Two electrons and a fixed charge of 1.5: bounding the mean distance from the nucleus from both sides by a moment bootstrap

Electrons 1 and 2 move around a fixed nucleus of charge 1.5. Their distances from it are a and b, and from each other u, and ∇ acts on the coordinates of both. E is the ground-state energy. In atomic units
  H = −∇²/2 + V, with V = −3/(2a) − 3/(2b) + 1/u.
Take it as known from a trial state that E ≤ −1.4652. The trial state's other means are not bounds, however. The task is to bound the mean distance from the nucleus in the exact state, without a basis set.

The configurations are |a − b| ≤ u ≤ a + b. The cosines of the triangle's angles at 1, 2 and the nucleus are c₁ = (a² + u² − b²)/(2au), c₂ = (b² + u² − a²)/(2bu) and c = (a² + b² − u²)/(2ab). The lowest state is unique and has no nodes, so it is a function of a, b and u that is symmetric in a and b. With Δ = ∇²,
  |∇a|² = 1, |∇b|² = 1, |∇u|² = 2, ∇a·∇b = 0, ∇a·∇u = c₁, ∇b·∇u = c₂, Δa = 2/a, Δb = 2/b, Δu = 4/u.
The quantity to bound is the mean of O = a/2 + b/2. In the trial state, which comes from a large variational calculation, this mean is about 1.36 (computed).

Let ψ be the lowest state, ⟨X⟩ the mean of X with weight |ψ|², and g = ∇ ln ψ. For any function f, ⟨f(H − E)⟩ = 0, which after integrating by parts reads
  ⟨f|g|²/2 + f(V − E) − Δf/4⟩ = 0.
For any vector field Y, integrating by parts gives
  ⟨Y·g + div Y/2⟩ = 0,
where div(h∇v) = ∇h·∇v + hΔv. Here Y and ∇f must stay bounded near the charges, have no jumps, and grow at most like a power, so that no boundary term is left. The bootstrap keeps a few of these identities, forgets that they come from a wave function, and allows any probability distribution of the configuration and of g that satisfies them. The bound is the most extreme mean of any allowed distribution. An identity that this distribution already satisfies can't improve it alone. One that it violates may not either, if other distributions tie with it. To prove a bound, add the identities with multipliers, so that f and Y become sums, and κ multiplies the virial theorem, ⟨|g|²/2 − V′/2⟩ = 0, where V′ is the derivative of V with respect to a dilation, which multiplies each term by its degree in length. Completing the square in g gives
  ⟨f(V − E) − κV′/2 − Δf/4 + div Y/2 − |Y|²/(2(f + κ))⟩ ≤ 0, provided that f ≥ 0 and f + κ ≥ 0.
As f ≥ 0, this stays true with E raised to −1.4652. Call the function in these brackets U. Then if O + U ≥ C everywhere, ⟨O⟩ ≥ C, and if O − U ≤ C everywhere, ⟨O⟩ ≤ C. “Proved” means that this was verified rigorously for all configurations by Bernstein subdivision. Proved bounds are rounded outwards. Limits are for ε → 0⁺, and a vanishing probability can still add to a mean that is large there. The distributions are rounded, so they meet even the kept identities only to within about 3% of their terms.

Each round scans a list of 25 simple identities for single additions, taking each f with its matching Y. It also looks for groups, by adding all the identities up to some degree and, if they gain, dropping the least useful in turn. It sets aside additions that gain too little, are numerically doubtful, or would bring more than 8 new identities or 18 in all. Of the rest it keeps the one with the largest estimate of ln(old gap/new gap)/(n + 1), even if another has a better bound. Here n is the number of identities added, and the gap is to the trial state's mean of O. Any other additions shown are picked afterwards, and only if their bounds are worse and don't nearly tie. The tests on the distributions also come afterwards, and play no part in the choice.

First the lower bound. Start with (1) and (2):
  (1) f = 1: ⟨|g|²⟩/2 − 3⟨1/a⟩/2 − 3⟨1/b⟩/2 + ⟨1/u⟩ − E = 0.
  (2) Y = ∇a + ∇b: ⟨∇a·g⟩ + ⟨∇b·g⟩ + ⟨1/a⟩ + ⟨1/b⟩ = 0.
With f = 0.6 and Y = ∇a + ∇b, ⟨O⟩ ≥ 0.62 is proved.

Round 1. Some of the candidate identities:
  (3) f = a + b: ⟨(a + b)|g|²⟩/2 − ⟨1/a⟩/2 − ⟨1/b⟩/2 − 3 − 3⟨a/b⟩/2 + ⟨a/u⟩ − 3⟨b/a⟩/2 + ⟨b/u⟩ − E⟨a + b⟩ = 0.
  (4) Y = a∇b + b∇a: ⟨b∇a·g⟩ + ⟨a∇b·g⟩ + ⟨a/b⟩ + ⟨b/a⟩ = 0.
  (5) Y = a∇a + b∇b: ⟨a∇a·g⟩ + ⟨b∇b·g⟩ + 3 = 0.
  (6) Y = ∇u: ⟨∇u·g⟩ + 2⟨1/u⟩ = 0.
  (7) The virial theorem, from ⟨[H, G]⟩ = 0 for the generator G of dilations: ⟨|g|²⟩/2 − 3⟨1/a⟩/4 − 3⟨1/b⟩/4 + ⟨1/u⟩/2 = 0.
  (8) f = u: ⟨u|g|²⟩/2 − ⟨1/u⟩ + 1 − 3⟨u/a⟩/2 − 3⟨u/b⟩/2 − E⟨u⟩ = 0.
  (9) Y = u∇a + u∇b: ⟨u∇a·g⟩ + ⟨u∇b·g⟩ + ⟨c₁ + c₂⟩/2 + ⟨u/a⟩ + ⟨u/b⟩ = 0.
Adding identities to those kept so far would give (computed):
  (3), (4) and (5): ⟨O⟩ ≥ 0.76
  (3), (4), (5), (6) and (7): ⟨O⟩ ≥ 1.12
  (6): ⟨O⟩ ≥ 0.81
  (8) and (9): ⟨O⟩ ≥ 0.83
  (7): ⟨O⟩ ≥ 0.80
Keep (3), (4), (5), (6) and (7). Leaving one of them out would give, for example (computed):
  (3), (4), (6) and (7) alone: ⟨O⟩ ≥ 0.95
  (3), (4), (5) and (6) alone: ⟨O⟩ ≥ 0.89
With f = 0.02 + 0.241a + 0.241b, Y = (0.8 + 0.5a + 0.4b)∇a + (0.8 + 0.4a + 0.5b)∇b − 0.14∇u and κ = 0.8, ⟨O⟩ ≥ 1.11 is proved.
One more round was tried, but did not end in a better proved bound.

Now the upper bound. Start with (1) and (2).
No bound is found with these alone, so the search first adds (10), (11) and (12):
  (10) f = a² + b²: ⟨(a² + b²)|g|²⟩/2 − 3 − 3⟨a²/b⟩/2 + ⟨a²/u⟩ − 3⟨a⟩/2 − 3⟨b²/a⟩/2 + ⟨b²/u⟩ − 3⟨b⟩/2 − E⟨a² + b²⟩ = 0.
  (11) Y = a²∇b + b²∇a: ⟨b²∇a·g⟩ + ⟨a²∇b·g⟩ + ⟨a²/b⟩ + ⟨b²/a⟩ = 0.
  (12) Y = a²∇a + b²∇b: ⟨a²∇a·g⟩ + ⟨b²∇b·g⟩ + 2⟨a⟩ + 2⟨b⟩ = 0.
With f = 0.493a² + 0.493b² and Y = (0.4a² + 0.74b²)∇a + (0.74a² + 0.4b²)∇b, ⟨O⟩ ≤ 1.78 is proved.

Round 1. Some of the candidate identities:
  (13) Y = a∇u + b∇u: ⟨(a + b)∇u·g⟩ + ⟨c₁ + c₂⟩/2 + 2⟨a/u⟩ + 2⟨b/u⟩ = 0.
Adding identities to those kept so far would give (computed):
  (3), (4) and (5): ⟨O⟩ ≤ 1.67
  (7): no gain (meaning under about 1% of what is left to gain)
  (13): ⟨O⟩ ≤ 1.54
Keep (13). With f = 0.02 + 0.39a² + 0.39b² and Y = (0.03 + 0.3a² + 0.59b²)∇a + (0.03 + 0.59a² + 0.3b²)∇b + (−0.06a − 0.06b)∇u, ⟨O⟩ ≤ 1.544 is proved.
The allowed distribution with the largest ⟨O⟩ is about this one (computed), which no wave function has:
  probability 0.77 at a = 1.23, b = 1.23, u = 2.46 (in line on opposite sides of the nucleus), with g = −1.15∇a − 1.15∇b + 0.12∇u
  probability 0.23 at a = 4.6, b = 0.6, u = 4 (in line on the same side of the nucleus), with g = −0.783∇a − 1.5∇b + 0.037∇u
  probability 0.43ε² at a = ε + ε², b = ε², u = ε (both at the nucleus, in line on the same side of the nucleus), with g = −1.5∇a − 1.5∇b
  probability 0.18ε at a = 0.15 + ε, b = 0.15, u = ε (electrons 1 and 2 together), with g = −1.33∇a − 1.33∇b + 0.479∇u

Round 2. Some of the candidate identities, tested on this distribution with E = −1.4652:
  (7) as above.
    Here the left side is 1.15 − 0.51 − 1.08 + 0.28 ≈ −0.16.
  (6) as above.
    Here the left side is −1.40 + 1.10 ≈ −0.30.
  (8) as above.
    Here the left side is 3.35 − 0.55 + 1.00 − 2.61 − 4.61 + 4.12 ≈ 0.70.
  (3) as above.
    Here the left side is 3.76 − 0.34 − 0.72 − 3.00 − 3.80 + 0.68 − 1.20 + 0.45 + 4.53 ≈ 0.36.
  (5) as above.
    Here the left side is −1.76 − 1.19 + 3.00 ≈ 0.05.
  (4) as above.
    Here the left side is −1.08 − 2.60 + 2.53 + 0.80 ≈ −0.35.
Adding identities to those kept so far would give (computed):
  (7): ⟨O⟩ ≤ 1.533
  (3), (5), (6), (7) and (8): ⟨O⟩ ≤ 1.443
  (3), (4) and (5): ⟨O⟩ ≤ 1.519
Keep (3), (5), (6), (7) and (8). Leaving one of them out would give, for example (computed):
  (3), (5), (6) and (8) alone: ⟨O⟩ ≤ 1.456
  (3), (6), (7) and (8) alone: ⟨O⟩ ≤ 1.474
With f = 0.493 − 0.12a − 0.12b + 0.12u + 0.364a² + 0.364b², Y = (0.53 − 0.15a + 0.3a² + 0.546b²)∇a + (0.53 − 0.15b + 0.546a² + 0.3b²)∇b + (−0.12 − 0.013a − 0.013b)∇u and κ = −0.2, ⟨O⟩ ≤ 1.446 is proved.
One more round was tried, but did not end in a better proved bound.

Together, 1.11 ≤ ⟨O⟩ ≤ 1.446.